An exciton in an anisotropic sheet

The reduced masses along x and y are 1 and 3. In effective atomic units H = ½p_x² + (1/6)p_y² − 1/r. Enclose E, the third level with odd parity under x → −x and even parity under y → −y, in the 2D continuum.

Bounds are rounded outwards (lower ones down, upper ones up), and each ε up to which W ≥ 0 is proved is rounded down. Gaps and percentages come from the printed numbers.

Lowering every inverse mass to 1/3 leaves a Coulomb level with n = 7/2, so E ≥ −1/(2·(1/3)·3.5²) ≥ −0.12245.

To prove E ≥ ε, show that H − ε has at most two negative eigenvalues. For a share t of the kinetic energy, write H − ε = [t(p² + λ²)/2 − 1/r] + W. The bracket is diagonal in the Sturmians, which are Coulomb functions with the common exponent λ and ⟨1/r⟩ = 1. Its entries are tλn − 1, with n = radial nodes + |m| + ½, so only the first few are negative. W is a sum of squares ‖Xψ‖². Projecting each Xψ on a few Sturmians can only lower it, and leaves a finite matrix (Bazley–Fox).

Take t = 0.33, λ = 0.69 and ε = −0.07856, so that W = 0.335p_x² + (1/600)p_y² + 0.0000035. Drop the last term, which is positive. Let c₁ to c₆ be ψ's coefficients on (n, abs(m)) = (3/2, 1), (5/2, 1), (7/2, 1), (7/2, 3), (9/2, 1), (9/2, 3). The bracket is nonnegative on all others, and on these it gives
  −0.65845c₁² − 0.43075c₂² − 0.20305c₃² − 0.20305c₄² + 0.02465c₅² + 0.02465c₆².
Projected on n ≤ 7/2, the term in p_x² adds
  0.254265(c₁ + (10√3/33)c₂ − (7√6/132)c₃ − (7√10/44)c₄ − (√10/44)c₅ − (√70/44)c₆)²
  + 0.315205(c₂ + (3√2/8)c₃ + (√30/120)c₄ − (√30/40)c₅ − (√210/40)c₆)²
  + 0.325055(c₃ + (√15/45)c₄ + (√15/5)c₅ + (√105/45)c₆)²
  + 0.134838(c₄ + (√7/7)c₆)²
  + 0.115575(c₅)²
  + 0.115575(c₆)².
The term in p_y² adds
  4.02500e-4(c₁ + (5√3/21)c₂ − (√6/6)c₃ + (√10/2)c₄ − (√10/14)c₅ + (√70/14)c₆)²
  + 4.10714e-4(c₂ − (√30/10)c₅ + (√210/10)c₆)².
The sum has the diagonal −0.404, −0.0450, 0.215, 2.13e-4, 0.343, 0.228. Eliminating c₆ down to c₁ gives the pivots 0.228, 0.317, −0.026, 0.126, −0.324, 0.184. With only two negative pivots, E ≥ −0.07856.

Now every square is projected on n ≤ N + 1 and abs(m) ≤ max abs(m) + 1. The upper bound is Rayleigh–Ritz's on n ≤ N, with its own λ, and both are checked in interval arithmetic.
N | max abs(m) | functions | λ | t | lower | upper | gap/binding | seconds, given λ
7/2 | 3 | 4 | 0.65 | 0.33 | −0.0709 | −0.0599 | 0.17 | 0.05
11/2 | 5 | 9 | 0.65 | 0.31 | −0.06661 | −0.06520 | 0.021 | 0.04
15/2 | 7 | 16 | 0.65 | 0.31 | −0.066086 | −0.06582 | 0.0040 | 0.04
21/2 | 10 | 30 | 0.8 | 0.2 | −0.066009 | −0.065979 | 4.5e-4 | 0.04
29/2 | 11 | 54 | 1 | 0.13 | −0.0659933 | −0.0659895 | 5.8e-5 | 0.07
41/2 | 13 | 98 | 1.2 | 0.091 | −0.06599108 | −0.06599066 | 6.4e-6 | 0.09
57/2 | 16 | 168 | 1.5 | 0.058 | −0.065990796 | −0.065990747 | 7.4e-7 | 0.1
The binding energy obeys 0.065990747 ≤ −E ≤ 0.065990796, and relative gaps use its lower end. The earlier lower bounds fall short of the best upper one by 86% (heaviest mass) and 19% (the worked projection).

At N = 29/2 and ε = −0.0659933, W = 0.435p_x² + (61/600)p_y² + 0.0009933. Without the term in p_x², the bound is −0.26; without p_y², the bound is −0.091.

Keeping only the lowest angular momenta, at N = 29/2 and the same λ, with t searched afresh:
max abs(m) | its weight in ψ at N = 57/2 (uncertified) | lower | upper
1 | 0.0391 | −0.092 | −0.048
3 | 0.8570 | −0.0717 | −0.0610
5 | 0.0969 | −0.06648 | −0.06546
7 | 0.0066 | −0.066021 | −0.065948
9 | 3.8e-4 | −0.0659948 | −0.0659870

At N = 29/2 and λ = 1, a small t leaves more Sturmians with tλn < 1, and a large t makes W ≥ 0 fail sooner:
t | 1/(tλ) | W ≥ 0 is proved up to ε = | lower
0.01 | 100 | −0.00500 | none found
0.03 | 33.3 | −0.01500 | none found
0.07 | 14.3 | −0.03500 | −0.0659944
0.13 | 7.69 | −0.06500 | −0.0659933
0.23 | 4.35 | −0.11500 | −0.1151

The best Ritz function's moments (uncertified) are ⟨1/r⟩ ≈ 0.132, ⟨x²⟩ ≈ 59.7, ⟨y²⟩ ≈ 34.2, ⟨p_x²⟩ ≈ 0.0847 and ⟨p_y²⟩ ≈ 0.142.

Other levels, bounded the same way:
sector | level | lower | upper | level − E ≥ | ≤
even in x, even in y | 1 | −3.3644 | −3.3629 | −3.2985 | −3.2969
even in x, odd in y | 1 | −0.487475 | −0.487462 | −0.421485 | −0.421471
odd in x, odd in y | 1 | −0.130922 | −0.130921 | −0.064932 | −0.064930
odd in x, even in y | 1 | −0.282296 | −0.282293 | −0.216306 | −0.216302

Varying the mass along y:
mass along y | binding at least | at most
0.9 | 0.039830 | 0.039831
2.1 | 0.057570 | 0.057572
3 | 0.065990 | 0.065991
4.2 | 0.074000 | 0.074001